One electron on the bare nuclei of C₄H₆N₂O (SMILES CNc1ncco1)

The 13 nuclei of C₄H₆N₂O are fixed by this idealized Z-matrix, in bohr and degrees:
C1
N2 C1 2.73
C3 N2 2.53 C1 118
N4 C3 2.48 N2 130 C1 −19
C5 N4 2.59 C3 104 N2 180
C6 C5 2.59 N4 110 C3 0
O7 C6 2.57 C5 108 N4 0
H8 C1 2.07 N2 109.5 C3 176
H9 C1 2.07 N2 111 C3 −65
H10 C1 2.07 N2 111.5 C3 57
H11 N2 1.91 C1 116 H8 −42
H12 C5 2.04 N4 122 C3 180
H13 C6 2.04 C5 135.5 N4 180
One nonrelativistic electron in ℝ³ has H = −½Δ − Σ Zᵢ/rᵢ in atomic units. We enclose the deepest levels of this ion, C₄H₆N₂O⁵¹⁺.

Bounds are rounded outwards (lower ones down, upper ones up). Percentages come from the printed numbers.

Near a nucleus Z, the other 12 attract by Φ + U₁ + U₂ + …, where the multipole Uₗ has the angular mean square (Mₗrˡ)²/(2l+1), so M₁ is the field. Its 1s level should be near e = −Z²/2 − Φ. Distances are shown rounded, but all sums use them unrounded.
O7: Φ = 6/6.82 + 7/4.35 + 6/2.61 + 7/4.27 + 6/4.17 + 6/2.57 + 1/8.27 + 1/7.35 + 1/7.64 + 1/4.56 + 1/6.16 + 1/3.93 ≈ 11.225, so e ≈ −43.225. The fields, 0.91 from C6, 0.88 from C3, 0.38 from N4, 0.37 from N2 and 8 more, combine to M₁ = 1.99; M₂ = 0.519 and M₃ = 0.222.

Cutting space into disjoint balls and their exterior, with Neumann conditions, lowers every level. For a nucleus alone in a ball of radius d, the slopes of hydrogen's regular s and p solutions at Zd give floors, in units of Z²: O (d = 0.7) has its first two levels above −0.503×64 and −0.181×64; N (d = 0.7) has no level under −0.508×49; C (d = 0.7) has no level under −0.522×36; H (d = 0.6) has no level under −2.557. In N4's ball the others attract by at most Σ Z/(distance − 0.7) ≈ 6/4.78 + 7/3.84 + 6/1.78 + 6/1.89 + 6/3.54 + 8/3.57 + 1/6.77 + 1/5.10 + 1/4.55 + 1/5.39 + 1/3.36 + 1/5.56, which rounds up to 14.8. The exterior's potential is harmonic, so it is lowest on some ball's surface. For each ball, here are that attraction, the floors under its first two levels, and the floor under the potential on its surface.
ball | others | first | second | surface
C1 | 12.2 | −31.0 | – | −20.8
N2 | 14.4 | −39.3 | – | −24.4
C3 | 18.5 | −37.3 | – | −27.1
N4 | 14.8 | −39.7 | – | −24.8
C5 | 14.6 | −33.4 | – | −23.2
C6 | 14.8 | −33.6 | – | −23.4
O7 | 14.2 | −46.4 | −25.8 | −25.7
H11 (the worst H) | 15.1 | −17.7 | – | −16.8
So at most one level lies under ρ = −39.7, set by N4's first level, and the ground energy is at least −46.4, against −1352 for the united atom. The balls tried give no ρ a full hartree above the 1s levels of C and N, so those aren't enclosed.

With that count, Temple's lower bound lies about σ²/(−39.7 − e) under the energy of a trial function with variance σ². A plain 1s has σ² ≈ M₁²/Z² + 9M₂²/2Z⁴ + 45M₃²/Z⁶. The factor 1 + Σ Uₗ(1/(lZ²) + r/((l+1)Z)), over l ≤ L, cancels those multipoles and gains about 9M₁²/4Z⁴ + 15M₂²/2Z⁶ + 525M₃²/8Z⁸.
O7: σ² ≈ 1.99²/64 + 0.519²/910 + 0.222²/5825 ≈ 0.062, and with every remainder bounded it is at most 0.062, costing 0.062/3.53 = 0.018. Polarizing gains 0.0022 + 7.7×10⁻⁶ + 1.9×10⁻⁷, and leaves σ² ≤ 0.00039, 4.7×10⁻⁵, 3.6×10⁻⁵ for L = 1, 2, 3.

Temple's and Ritz's bounds take 0.1 s of interval arithmetic. The table has the level's enclosure without polarization, its widths before rounding as L grows, and the best enclosure.
level | near | L=0 | widths at L=1, 2, 3 | best | width/Φ
1 | O7 | [−43.243, −43.224] | 0.0001, 1×10⁻⁵, 9×10⁻⁶ | [−43.226859, −43.226850] | 8×10⁻⁵%

To more digits O7's e is in [−43.2246752, −43.2246751], so level 1 lies between 0.00217 and 0.00219 below it. The balls' −46.4 was 7.3% too low.